Frustrating spins 1 and 2 on a triangle with a dangling site on each vertex

Sites 1, 2, 3, 4, 6 have spin s = 1; site 5 has spin s = 2. H = Σ J Sᵢ·Sⱼ over 6 bonds:
J = 2 on 1–4, 3–6
J = 1 on 1–2, 2–3, 2–5
J = x on 1–3
As x rises from 0, bound the first point x* at which the ground state's total spin changes.

Bounds are rounded outwards (lower ones down, upper ones up), and the intercepts and slopes of the states' lines are rounded up.

Write H = A + xB. For x ≤ 0, Lieb–Mattis applies to the sublattices {1,3,5} and {2,4,6}, of spins 2×1 + 2 = 4 and 3×1 = 3, so S = 1. Let E be the lowest energy with S = 1, and F that of the other 7 sectors. Certified diagonalization (<0.1 s) gives, at x = 0:
S | multiplets | energy ≥ | slope ⟨B⟩ ≤
0 | 15 | −9.204 | 0.723
1 | 40 | −11.832 | 0.337
2 | 50 | −10.718 | 0.595
3 | 45 | −8.982 | 0.665
4 | 30 | −6.180 | 0.775
The 3 sectors left out have energy ≥ −2.409.

Split B into solvable pieces:
  S₁·S₃ ≥ −1×(1 + 1) = −2
So B ≥ −2. By Weyl, F ≥ −10.718 − 2x while E's state at x = 0 gives E ≤ −11.831 + 0.337x, so x* ≥ 1.113/2.337 ≥ 0.476.

E and F are concave, so they lie above their chords and below their states' lines ⟨A⟩ + x⟨B⟩. The spin holds while one of E's lines is under F's chords, and has changed once one of F's lines is under E's chords.
x = 2: E ≥ −12.531 with line −10.534 − 0.997x, and F ≥ −11.451 (S = 0) with line −8.704 − 1.372x.
  [0, 2] is safe: at worst, where two of E's lines meet at 1.297/1.334, −11.503 < −11.075.

So S = 1 for every x up to 2, and x* is larger, if it exists. Classical spins start to cant near 0.500. Further diagonalization finds a ground state with S = 1 at x = 3, 5 and 10.